Weighted cluster bounds for the Hubbard model on the triangular lattice at n = 4/5

Spin-½ electrons move on an infinite two-dimensional lattice. The bond vectors, in the lattice basis, are (1,0), (0,1), (1,1). Each site has six bonds.

  H = −Σ_bonds t T_ij + Σ_sites U d_i,

with T_ij = Σ_σ (c†_iσ c_jσ + h.c.), n_i = n_i↑ + n_i↓ and d_i = n_i↑ n_i↓. Here t = 1 and U = 2. There are n = 4/5 electrons per site, and e is the ground-state energy per site. How well do clusters of 2 to 8 sites, and stars, bound e from below?

Bounds are rounded outwards (lower ones down, upper ones up), and levels are rounded down unless marked “about”. Unless stated otherwise, gaps and percentages come from the printed numbers.

Single bonds. Sharing each site's terms equally among its bonds writes H as a sum of two-site operators h.
  3 per cell: h = −T_12 + (1/3)(d_1 + d_2). Its covalent and even ionic singlets form [[0, −2], [−2, 1/3]]. With N = 0 to 4 electrons the lowest levels are 0, −1, 1/6 − (1/6)√145 ≥ −1.8403, −2/3 and 2/3.
A bond holds N = 8/5 on average, and the cheapest mixture has N = 1 and 2, with weights 2/5 and 3/5, so e ≥ 3 × [2/5 × (−1) + 3/5 × (−1.8403)] ≥ −4.5126.

Stars. Give each site its own terms, with μ = 0.2, and half of each of its bonds. Its neighbours then enter through a single orbital 2, with hopping ½√(Σt²).
  Σt² = 6 × 1², so h = −√1.5 T_12 + 2 d_1 − 0.2 n_1, with lowest levels 0, −0.1 − 0.1√151 ≥ −1.3289, −2.2851, 0.7 − 0.1√231 ≥ −0.8199 and 1.6 for N = 0 to 4.
So e ≥ −2.2851 + 0.2 × 0.8 = −2.1251.

Upper bounds come from trial states. Uncorrelated sites, filled at random so as to minimize just the on-site terms, have energy 0. A Hartree–Fock state with no appreciable local spins and about equal densities on all sites gives e ≤ −1.7448. Separate strips holding 5/6 of the bonds, in matrix-product states of bond dimension 50, give e ≤ −1.4608. A gap is the distance from a lower bound to −1.7448, relative to the energy 1.7448 gained over the uncorrelated sites.

Anderson's clusters. Averaging a ground state over the lattice's symmetries keeps its energy and gives equivalent terms equal means. So if a cluster operator h has the same total coefficient, for each type of term, as one cell of H − μ Σ n_i, then e − 0.8μ = ⟨h⟩, which is at least the lowest level λ of h over all sectors of particle number and Sᶻ. Each bound has its own best μ, and a cluster's means refer to a mixture of the lowest states of h with the right density. The table gives the lower bound on e when each total is shared equally, and when the shares are optimized. Sites are named by position, so 10 is the site at (1,0).
row | sites | shape | bonds | largest sector | equal weights | optimized | gap | seconds
(a) | 00 01 11 | triangle | 3 | 9 | −3.3088 | −3.3088 | 90% | <0.1
(b) | 00 01 10 11 | two triangles | 5 | 36 | −2.7980 | −2.6068 | 49% | <0.1
(c) | 00 01 02 11 12 | three triangles | 7 | 100 | −2.7477 | −2.4589 | 41% | 0.2
(d) | 00 01 02 11 12 22 | four triangles | 9 | 400 | −2.4628 | −2.3844 | 37% | 0.3
(e) | 00 01 10 11 12 21 | four triangles | 9 | 400 | −2.5664 | −2.3394 | 34% | 0.5
(f) | 00 01 10 11 12 21 22 | six triangles | 12 | 1225 | −2.4293 | −2.1248 | 22% | 2
(g) | 00 01 02 10 11 12 21 22 | seven triangles | 14 | 4900 | −2.4216 | −2.1248 | 22% | 21
Optimized, (d) with 6 sites beats every equal-weight row.

Number the sites as listed, from 1. Row (b) has bonds 12 13 14 24 34. Its optimized weights, at μ = 1.45, round to
  h = −2.59(T_12 + T_13 + T_24 + T_34)/4 − 0.41 T_14 + 2(d_1 + d_4)/2 − 1.45(n_1 + n_4)/2.
With 0, 1, 2, … electrons the lowest levels are about 0.00, −1.98, −3.766, −3.768, −3.768, −3.768, −3.29, −2.13, −0.90. The proved minimum gives e ≥ −3.7685 + 1.45 × 0.8 = −2.6085. A separate certificate, not shown, has less rounded coefficients, and its own minimum over all particle numbers gives −2.6068.

Row (d) has bonds 12 14 23 24 25 35 45 46 56. Its optimized weights, at μ = 0.29, round to
  h = −1.63(T_12 + T_14 + T_23 + T_35 + T_46 + T_56)/6 − 1.37(T_24 + T_25 + T_45)/3 + 0.15(d_1 + d_3 + d_6)/3 + 1.85(d_2 + d_4 + d_5)/3 + 0.37(n_1 + n_3 + n_6)/3 − 0.66(n_2 + n_4 + n_5)/3.
The levels are about 0.00, −1.34, −2.54, −2.577, −2.616, −2.616, −2.613, −2.23, −1.83, −1.17, −0.48, 0.47, 1.42. The proved minimum gives e ≥ −2.6165 + 0.29 × 0.8 = −2.3845. A separate certificate with less rounded coefficients gives −2.3844.

Row (e) has bonds 12 13 14 24 25 34 36 45 46. Its optimized weights, at μ = 0.22, round to
  h = −0.27(T_12 + T_13)/2 − 0.54 T_14 − 1.07(T_24 + T_34)/2 − 0.1(T_25 + T_36)/2 − 1.02(T_45 + T_46)/2 + 0.14 d_1 + 0.25(d_2 + d_3)/2 + 1.53 d_4 + 0.08(d_5 + d_6)/2 − 0.06 n_1 − 0.04(n_2 + n_3)/2 − 0.21 n_4 + 0.09(n_5 + n_6)/2.
The levels are about 0.00, −1.37, −2.45, −2.488, −2.515, −2.516, −2.512, −2.41, −2.28, −2.04, −1.76, −0.43, 1.56. The proved minimum gives e ≥ −2.5161 + 0.22 × 0.8 = −2.3401. A separate certificate with less rounded coefficients gives −2.3394.

Row (f) has bonds 12 13 14 24 25 34 36 45 46 47 57 67. In its certificate, at μ = 0.25, h is the sum over rows of the coefficient times the average of the operators.
operators | equal share | mean at equal shares (uncertified) | optimized coefficient, rounded
T_ij, total −3:
  T_12, T_13, T_25, T_36, T_57, T_67 | 1/2 | 1.04 | 0
  T_14, T_24, T_34, T_45, T_46, T_47 | 1/2 | 0.76 | −3
d_i, total 2:
  d_1, d_2, d_3, d_5, d_6, d_7 | 6/7 | 0.14 | 0
  d_4 | 1/7 | 0.09 | 2
n_i, total −0.25:
  n_1, n_2, n_3, n_5, n_6, n_7 | 6/7 | 0.83 | 0
  n_4 | 1/7 | 0.64 | −0.25
The levels are about 0.00, −1.36, −2.325, −2.325, −2.325, −2.325, −2.325, −2.325, −2.325, −2.325, −2.325, −2.325, −2.325, −0.88, 1.50. The proved minimum gives e ≥ −2.3248 + 0.25 × 0.8 = −2.1248. Equal weights let ⟨T_12⟩ exceed ⟨T_14⟩ by 0.28, and the optimum brings both to about 0.79.

Reweighting (f) gains 0.3045, or 44% of its gap at equal weights. By the unrounded bounds of separate runs, reweighting only T_ij gives 62% of that gain, only n_i gives 7% and only d_i gives 3%. Reweighting all but T_ij gives 7%, all but n_i gives 97% and all but d_i gives 70%.

The gap 0.3800 of (f) splits among the terms of H by the difference of their uncertified means:
term | coefficient per site | mean in the bound | in the best trial state | part of the gap
T_ij | −3 | 0.7857 | 0.6883 | 0.292
d_i | 2 | 0.1161 | 0.1600 | 0.088

Result: −2.1248 ≤ e ≤ −1.7448, a gap of 22%. The lower bound comes from row (f), as worked above.